Borromean windows of AABC and its parts, in Gaussian wells

Particles move in the three-dimensional continuum at zero total momentum, with H = Σkᵢpᵢ² + gΣxᵢⱼ v(rᵢⱼ), p = −i∇ and v(r) = −exp(−r²). Here k = ħ²/2m is 1/3 for A, 1 for B and 1/3 for C, and x is 0.25 for AA, 1 for AB, 0.42 for AC and 0 for BC. Like particles are bosons. For AAB, AAC, ABC and AABC, numbered as written, bound the critical g above which H has negative spectrum. Which can be bound while none of their parts is?

Bounds are rounded outwards (lower ones down, upper ones up), which can only narrow a proved window. The table's ratios come from the printed bounds, and are also rounded outwards.

Counting nodes at zero energy shows that p² + gv first binds at g₀ ∈ [2.684, 2.6841]. So a pair binds at g₀(kᵢ + kⱼ)/x, which is in [7.157, 7.158] for AA, [3.578, 3.579] for AB and [4.260, 4.261] for AC.
If the kinetic energy T is at least Σaᵢⱼpᵢⱼ², with each pᵢⱼ conjugate to rᵢⱼ, then H ≥ 0 for g ≤ g₀ min(a/x). The naive shares (kᵢ + kⱼ)/(number of bodies − 1) drop each pair's overall motion, and Hall and Post's (kᵢ + kⱼ)(mᵢ + mⱼ)/Σm do not. Better still, take a simplex with squared edges Dᵢⱼ, put (Dⱼₗ − Dᵢₗ)/2Dᵢⱼ of each spectator's pₗ into pᵢⱼ, match T whenever pᵢ = −pⱼ and the rest vanish, and tune D until a is nearly proportional to x. Shares and their equations are exact rationals, used unrounded, and decimals of a/x are rounded down. In the other direction, a trial state has negative energy above g = ⟨T⟩/⟨−Σxv⟩.

AAB. For AA and AB, the naive a/x = (4/3, 2/3) gives 1.789, and Hall and Post's (16/7, 16/21) gives 2.044. Edges D₁₂ = 12 and D₁₃ = 13 give p₁₂ = (p₁ − p₂)/2 and p₁₃ = (p₁ − p₃)/2 + (1/26)p₂. Matching needs
a₁₂ + (72/169) a₁₃ = 2/3
(1/4) a₁₂ + (218/169) a₁₃ = 4/3
so T = (37/150) p₁₂² + (1183/1200) (p₁₃² + p₂₃²). Now a/x ≥ (0.9866, 0.9858), and nothing binds up to 2.645. A Gaussian with ⟨r²⟩ ≈ (2.81, 3.03) has ⟨T⟩ ≤ 1.664 and ⟨Σxv⟩ ≤ −0.4328, so its energy is negative from g = 3.845.

AAC. For AA and AC, the naive a/x = (4/3, 0.7936) gives 2.130, and Hall and Post's (16/9, 1.058) gives 2.839. Edges D₁₂ = 31 and D₁₃ = 26 give p₁₂ = (p₁ − p₂)/2 and p₁₃ = (p₁ − p₃)/2 − (5/52)p₂. Matching needs
a₁₂ + 0.7108 a₁₃ ≈ 0.6667
(1/4) a₁₂ + 1.1631 a₁₃ ≈ 0.6667
so T ≈ 0.3060 p₁₂² + 0.5074 (p₁₃² + p₂₃²). Now a/x ≥ (1.223, 1.208), and nothing binds up to 3.242. A Gaussian with ⟨r²⟩ ≈ (3.43, 2.90) has ⟨T⟩ ≤ 0.9872 and ⟨Σxv⟩ ≤ −0.2089, so its energy is negative from g = 4.726.

ABC. For AB and AC, the naive a/x = (2/3, 0.7936) gives 1.789, and Hall and Post's (16/21, 1.360) gives 2.044. Better, C's motion relative to AB has the kinetic coefficient 7/12, which its own pairs can share, and that holds them unbound up to g₀ × (7/12)/0.42 ≥ 3.727. So AB's bound, 3.578, applies to ABC too.

AABC. For AA, AB and AC, the naive a/x = (8/9, 4/9, 0.5291) gives 1.192, and Hall and Post's (8/5, 8/15, 20/21) gives 1.431. Edges D₁₂ = 53, D₁₃ = 65, D₁₄ = 65 and D₃₄ = 93 give p₁₂ = (p₁ − p₂)/2, p₁₃ = (p₁ − p₃)/2 + (6/65)p₂ + (14/65)p₄, p₁₄ = (p₁ − p₄)/2 + (6/65)p₂ + (14/65)p₃ and p₃₄ = (p₃ − p₄)/2. Matching needs
a₁₂ + 0.3324 a₁₃ + 0.3324 a₁₄ ≈ 0.6667
(1/4) a₁₂ + 1.3508 a₁₃ + (5/52) a₁₄ + (1/4) a₃₄ ≈ 1.333
(1/4) a₁₂ + (5/52) a₁₃ + 1.3508 a₁₄ + (1/4) a₃₄ ≈ 0.6667
1.0236 a₁₃ + 1.0236 a₁₄ + a₃₄ ≈ 1.333
so T ≈ 0.2344 p₁₂² + 0.9159 (p₁₃² + p₂₃²) + 0.3845 (p₁₄² + p₂₄²) + 0.002308 p₃₄². Now a/x ≥ (0.9375, 0.9158, 0.9155), and nothing binds up to 2.457. A Gaussian with ⟨r²⟩ ≈ (2.53, 3.06, 3.06, 4.36) has ⟨T⟩ ≤ 2.125 and ⟨Σxv⟩ ≤ −0.5932, so its energy is negative from g = 3.583.

Sums of correlated Gaussians (their number and time in brackets) give upper bounds. A cluster also has negative spectrum once any part of it does, which gives the better upper bound 3.579 for ABC (from AB). The last column is the critical g relative to the g at which one of the cluster's pairs first binds, so it is at most 1.
cluster | critical g ≥ | ≤, small basis | ≤, large basis | ratio
AAB | 2.645 | 3.135 (8, 0.1 s) | 3.123 (32, 1.1 s) | [0.739, 0.873]
AAC | 3.242 | 3.843 (8, 0.1 s) | 3.825 (32, 1.1 s) | [0.760, 0.898]
ABC | 3.578 | 3.591 (8, 0.09 s) | 3.583 (32, 0.7 s) | [0.999, 1.000]
AABC | 2.457 | 3.028 (10, 0.2 s) | 3.005 (48, 4.2 s) | [0.686, 0.840]
AAB is bound with no bound part for 3.123 < g ≤ 3.578. AAC is bound with no bound part for 3.825 < g ≤ 4.260. ABC has exactly the critical g of AB, and so no window. AABC has negative spectrum before any pair does, but AAB is only excluded up to 2.645, so which of them binds first is undecided.